Ground-state bootstrap of a soft mode with three components

On the whole of ℝ³, with ħ = 1, H = ½(p_x² + p_y² + p_z²) + V and
  V = −0.5(x² + y² + z²) + (x² + y² + z²)² + 0.5(x²y² + x²z² + y²z²) − xyz.
Bound the ground energy E₀ on both sides.

Bounds, including derived ones, are rounded outwards (lower ones down, upper ones up). Widths and growth factors come from the printed numbers, and keep two significant digits.

Expanded, V = x⁴ + 2.5x²y² + 2.5x²z² + y⁴ + 2.5y²z² + z⁴ − xyz − 0.5x² − 0.5y² − 0.5z². The ground state is invariant under (y, z) → (−y, −z), (x, z) → (−x, −z), (y, z) → (z, y) and (x, y) → (y, x). The partial derivatives of V are
  V_x = 4x³ + 5xy² + 5xz² − yz − x
  V_y = 5x²y + 4y³ + 5yz² − xz − y
  V_z = 5x²z + 5y²z + 4z³ − xy − z
Stationarity, ⟨[H, O]⟩ = 0, gives
  O = xp_x: ⟨p_x²⟩ = 4⟨x⁴⟩ + 5⟨x²y²⟩ + 5⟨x²z²⟩ − ⟨xyz⟩ − ⟨x²⟩
So E₀ = ⟨ε⟩, with ε = 3x⁴ + 7.5x²y² + 7.5x²z² + 3y⁴ + 7.5y²z² + 3z⁴ − 2.5xyz − x² − y² − z².

Every state has ⟨O†O⟩ ≥ 0, and the ground state also has ⟨O†[H, O]⟩ ≥ 0, as O cannot lower its energy. For O = ∂_x + W, with a polynomial W, these are ⟨P⟩ ≥ 0 and ⟨N⟩ ≥ 0, where
  P = xV_x + W² − W_x, N = ½V_xx − 2WV_x + 0.5|∇W|², and likewise in the other variables.

From below:
  O = ∂_x + 1.6x − 0.2yz: P₁ = 4x⁴ + 5x²y² + 5x²z² + 0.04y²z² − 1.64xyz + 1.56x² − 1.6
  O = ∂_y + 1.6y − 0.2xz: P₂ = 5x²y² + 0.04x²z² + 4y⁴ + 5y²z² − 1.64xyz + 1.56y² − 1.6
  O = ∂_z + 1.6z − 0.2xy: P₃ = 0.04x²y² + 5x²z² + 5y²z² + 4z⁴ − 1.64xyz + 1.56z² − 1.6
  ε − 0.5P₁ − 0.5P₂ − 0.5P₃ = x⁴ + 2.48x²y² + 2.48x²z² + y⁴ + 2.48y²z² + z⁴ − 0.04xyz − 1.78x² − 1.78y² − 1.78z² + 2.4
This equals 1.58 + 0.5y²z² + 0.5x²z² + Σ vᵀGv, where the positive pivots of G's Gaussian elimination show that it is a sum of squares:
  v = (z², y², x², 1), G = [1, 0.99, 0.99, −0.893; 0.99, 1, 0.99, −0.89; 0.99, 0.99, 1, −0.89; −0.893, −0.89, −0.89, 0.82], pivots ≈ 1.0, 0.020, 0.015, 0.020
  v = (xy, z), G = [0.5, −0.02; −0.02, 0.006], pivots ≈ 0.50, 0.0052
Hence E₀ ≥ 1.58.

From above:
  O = ∂_x + 2.7x: N₄ = −21.6x⁴ − 27x²y² − 27x²z² + 5.4xyz + 11.4x² + 2.5y² + 2.5z² + 3.145
  O = ∂_y + 2.7y: N₅ = −27x²y² − 21.6y⁴ − 27y²z² + 5.4xyz + 2.5x² + 11.4y² + 2.5z² + 3.145
  O = ∂_z + 2.7z: N₆ = −27x²z² − 27y²z² − 21.6z⁴ + 5.4xyz + 2.5x² + 2.5y² + 11.4z² + 3.145
  −ε − 0.2N₄ − 0.2N₅ − 0.2N₆ = 1.32x⁴ + 3.3x²y² + 3.3x²z² + 1.32y⁴ + 3.3y²z² + 1.32z⁴ − 0.74xyz − 2.28x² − 2.28y² − 2.28z² − 1.887
This equals −2.93 + Σ vᵀGv:
  v = (z², y², x², 1), G = [1.32, 1.31, 1.31, −1.1555; 1.31, 1.32, 1.31, −1.1555; 1.31, 1.31, 1.32, −1.1555; −1.1555, −1.1555, −1.1555, 1.043], pivots ≈ 1.3, 0.020, 0.015, 0.026
  v = (yz, x), G = [0.68, −0.13; −0.13, 0.031], pivots ≈ 0.68, 0.0061
  v = (xz, y), G = [0.68, −0.12; −0.12, 0.031], pivots ≈ 0.68, 0.0098
  v = (xy, z), G = [0.68, −0.12; −0.12, 0.031], pivots ≈ 0.68, 0.0098
Hence E₀ ≤ 2.93.

Give weight 1 to x, y and z and weight 2 to each momentum. Both conditions, for all O up to a total weight, and stationarity, for products of two such O, form a semidefinite program in the moments. Its least and greatest ⟨H⟩ bound E₀, and its duals are checked exactly. The width between the bounds is relative to the zero-point energy, E₀ − min V ≈ 2.19.

constraints | free moments | lower | upper | width | seconds
⟨V⟩ with position moments only | 4 | −0.0771 | none | — | 0.02
weight 2, without ⟨O†[H, O]⟩ ≥ 0 | 4 | 1.60 | none | — | 0.03
weight 2 (13 operators) | 5 | 1.60 | 2.78 | 0.54 | 0.05
weight 3 (32 operators) | 12 | 2.1031 | 2.186 | 0.038 | 0.09
weight 4 (71 operators) | 21 | 2.108183 | 2.1095 | 6.0×10⁻⁴ | 0.2
weight 5 (140 operators) | 38 | 2.10821543 | 2.1082169 | 6.7×10⁻⁷ | 0.7
weight 6 (259 operators) | 61 | 2.10821548 | 2.10821550 | 9.1×10⁻⁹ | 4

Trial states give E₀ ≤ 2.131 (Hartree product) and E₀ ≤ 2.10821549 (24 oscillator states a variable). The bootstrap's upper bound passes the first at weight 4.

With constraints left out at weight 4, each bound's distance from the opposite end of the best interval, [2.10821548, 2.10821549], grows by the factor in brackets:

restriction | lower | upper
momenta appear in no product | 2.091 (×530) | 2.75 (×500)
no O above weight 2 mixes variables | 1.97 (×4300) | 2.39 (×220)
⟨O†O⟩ only without momenta | 1.57 (×17000) | 2.192 (×65)
⟨O†[H, O]⟩ ≥ 0 only to weight 3, stationarity kept | 2.1031 (×160) | 2.186 (×61)
⟨O†O⟩ only to weight 3 | 2.1043 (×120) | 2.128 (×15)

The same constraints bound other means. The further columns are uncertified.

mean of | certified at weight 4 | a loose optimum at weight 2, without ⟨O†[H, O]⟩ ≥ 0 | Hartree product state
x² | [0.24996, 0.25056] | 0.31 | 0.25
x²y² | [0.05724, 0.05753] | 0 within 10⁻⁴ | 0.060
x⁴ | [0.17485, 0.17559] | 0.28 | 0.17
p_x² | [1.02087, 1.02132] | 0.82 | 1.03

The covariance of x² and y² is in [−0.00555, −0.00495], so they are anticorrelated. O = x + 0.05yz − 0.07x³ − 0.08xy² − 0.08xz² has zero mean, ⟨O[H, O]⟩ ≤ 0.4169 and ⟨O²⟩ ≥ 0.2099, so E₁ − E₀ ≤ 1.987 (diagonalization gives 1.979). The harmonic approximation min V + ½Σω, with min V ≈ −0.077 and ω ≈ 0.65, 0.65, 1.52, gives 1.333, which is provably too low.